The curvature of the energy in N for hard-core bosons on a ring of seven sites

The bonds ⟨ij⟩ are 1–2, 1–7, 2–3, 3–4, 4–5, 5–6, 6–7. N bosons, at most one to a site, have H = Σ [V nᵢnⱼ − t(bᵢ†bⱼ + bⱼ†bᵢ)]. With E(N) the lowest eigenvalue, is G = E(N + 1) + E(N − 1) − 2E(N) positive?
  (a) N = 5; t = 3; V = 8
  (b) N = 5; t = 1; V = 8
  (c) N = 5; t = 1; V = 4

Bounds are rounded outwards (lower ones down, upper ones up). Percentages come from the rounded numbers as printed.

(a) Take N = 4. No off-diagonal element is positive, so by Perron–Frobenius some ground state is nonnegative and has every symmetry. Up to the site permutations (1 2 3 4 5 6 7) and (1 2)(3 7)(4 6), the amplitudes (with their weights) are ψ₁ on 1111000 (7), ψ₂ on 1110100 (14), ψ₃ on 1101100 (7), ψ₄ on 1101010 (7). The weight w counts the configurations that share an amplitude. H is symmetric for the squared norm Σ wψ², and ⟨H⟩ = Σ wψ(Hψ)/Σ wψ². On the amplitudes, H acts as
  (Hψ)₁ = 24ψ₁ − 6ψ₂
  (Hψ)₂ = −3ψ₁ + 13ψ₂ − 3ψ₃ − 3ψ₄
  (Hψ)₃ = −6ψ₂ + 16ψ₃ − 6ψ₄
  (Hψ)₄ = −6ψ₂ − 6ψ₃ + 2ψ₄
For any positive ψ, the lowest level is a weighted average of the entry-by-entry ratios Hψ/ψ, as the overlap of ψ with that nonnegative ground state shows. So the least ratio is a lower bound (Barta), while ⟨H⟩ is an upper bound. ψ = (3, 12, 17, 40) gives Hψ = (0, −24, −40, −94), with ratios of about 0, −2, −2.35, −2.35. The least gives E(4) ≥ −40/17 ≥ −2.3530, and ⟨H⟩ = (−4032 − 4760 − 26320)/(63 + 2016 + 2023 + 11200) = −2508/1093 ≤ −2.2946.

Take N = 5. The amplitudes (with their weights) are ψ₁ on 1111100 (7), ψ₂ on 1111010 (7), ψ₃ on 1110110 (7). Now
  (Hψ)₁ = 32ψ₁ − 6ψ₂
  (Hψ)₂ = −6ψ₁ + 24ψ₂ − 6ψ₃
  (Hψ)₃ = −6ψ₂ + 18ψ₃
ψ = (6, 18, 25) gives Hψ = (84, 246, 342), with ratios of about 14, 13.67, 13.68. The least gives E(5) ≥ 41/3 ≥ 13.6666, and ⟨H⟩ = (3528 + 30996 + 59850)/(252 + 2268 + 4375) ≤ 13.6874.

Take N = 6. The amplitudes (with their weights) are ψ₁ on 1111110 (7). Now
  (Hψ)₁ = 34ψ₁
So E(6) = 34.

Hence G ≥ 34 − 2.353 − 2·13.6874 = 4.2722 and G ≤ 34 − 2.2946 − 2·13.6666 = 4.3722, a range of 2.3% of the uncertified numerical value 4.329. So G > 0, and at any chemical potential μ strictly between 16.0404 and 20.3126, E − μN is lower at N = 5 than at 4 or 6.

(b) Take N = 4. Up to the site permutations (1 2 3 4 5 6 7) and (1 2)(3 7)(4 6), the amplitudes (with their weights) are ψ₁ on 1111000 (7), ψ₂ on 1110100 (14), ψ₃ on 1101100 (7), ψ₄ on 1101010 (7). Now
  (Hψ)₁ = 24ψ₁ − 2ψ₂
  (Hψ)₂ = −ψ₁ + 15ψ₂ − ψ₃ − ψ₄
  (Hψ)₃ = −2ψ₂ + 16ψ₃ − 2ψ₄
  (Hψ)₄ = −2ψ₂ − 2ψ₃ + 6ψ₄
ψ = (1, 3, 5, 23) gives Hψ = (18, 16, 28, 122), with ratios of about 18, 5.33, 5.6, 5.30. The least gives E(4) ≥ 122/23 ≥ 5.3043, and ⟨H⟩ = (126 + 672 + 980 + 19642)/(7 + 126 + 175 + 3703) = 1020/191 ≤ 5.3404.

Take N = 5. The amplitudes (with their weights) are ψ₁ on 1111100 (7), ψ₂ on 1111010 (7), ψ₃ on 1110110 (7). Now
  (Hψ)₁ = 32ψ₁ − 2ψ₂
  (Hψ)₂ = −2ψ₁ + 24ψ₂ − 2ψ₃
  (Hψ)₃ = −2ψ₂ + 22ψ₃
ψ = (5, 27, 40) gives Hψ = (106, 558, 826), with ratios of about 21.2, 20.67, 20.65. The least gives E(5) ≥ 20.65, and ⟨H⟩ = (3710 + 105462 + 231280)/(175 + 5103 + 11200) ≤ 20.6611.

Take N = 6. The amplitudes (with their weights) are ψ₁ on 1111110 (7). Now
  (Hψ)₁ = 38ψ₁
So E(6) = 38.

Hence G ≥ 38 + 5.3043 − 2·20.6611 = 1.9821 and G ≤ 38 + 5.3404 − 2·20.65 = 2.0404, a range of 2.9% of the numerical value 2.003. So G > 0, and at any chemical potential μ strictly between 15.3568 and 17.3389, E − μN is lower at N = 5 than at 4 or 6.

(c) Take N = 4. Up to the site permutations (1 2 3 4 5 6 7) and (1 2)(3 7)(4 6), the amplitudes (with their weights) are ψ₁ on 1111000 (7), ψ₂ on 1110100 (14), ψ₃ on 1101100 (7), ψ₄ on 1101010 (7). Now
  (Hψ)₁ = 12ψ₁ − 2ψ₂
  (Hψ)₂ = −ψ₁ + 7ψ₂ − ψ₃ − ψ₄
  (Hψ)₃ = −2ψ₂ + 8ψ₃ − 2ψ₄
  (Hψ)₄ = −2ψ₂ − 2ψ₃ + 2ψ₄
ψ = (2, 6, 9, 26) gives Hψ = (12, 5, 8, 22), with ratios of about 6, 0.83, 0.89, 0.85. The least gives E(4) ≥ 5/6 ≥ 0.8333, and ⟨H⟩ = (168 + 420 + 504 + 4004)/(28 + 504 + 567 + 4732) = 104/119 ≤ 0.8740.

Take N = 5. The amplitudes (with their weights) are ψ₁ on 1111100 (7), ψ₂ on 1111010 (7), ψ₃ on 1110110 (7). Now
  (Hψ)₁ = 16ψ₁ − 2ψ₂
  (Hψ)₂ = −2ψ₁ + 12ψ₂ − 2ψ₃
  (Hψ)₃ = −2ψ₂ + 10ψ₃
ψ = (5, 17, 24) gives Hψ = (46, 146, 206), with ratios of about 9.2, 8.59, 8.58. The least gives E(5) ≥ 103/12 ≥ 8.5833, and ⟨H⟩ = (1610 + 17374 + 34608)/(175 + 2023 + 4032) = 3828/445 ≤ 8.6023.

Take N = 6. The amplitudes (with their weights) are ψ₁ on 1111110 (7). Now
  (Hψ)₁ = 18ψ₁
So E(6) = 18.

Hence G ≥ 18 + 0.8333 − 2·8.6023 = 1.6287 and G ≤ 18 + 0.874 − 2·8.5833 = 1.7074, a range of 4.7% of the numerical value 1.661. So G > 0, and at any chemical potential μ strictly between 7.769 and 9.3977, E − μN is lower at N = 5 than at 4 or 6.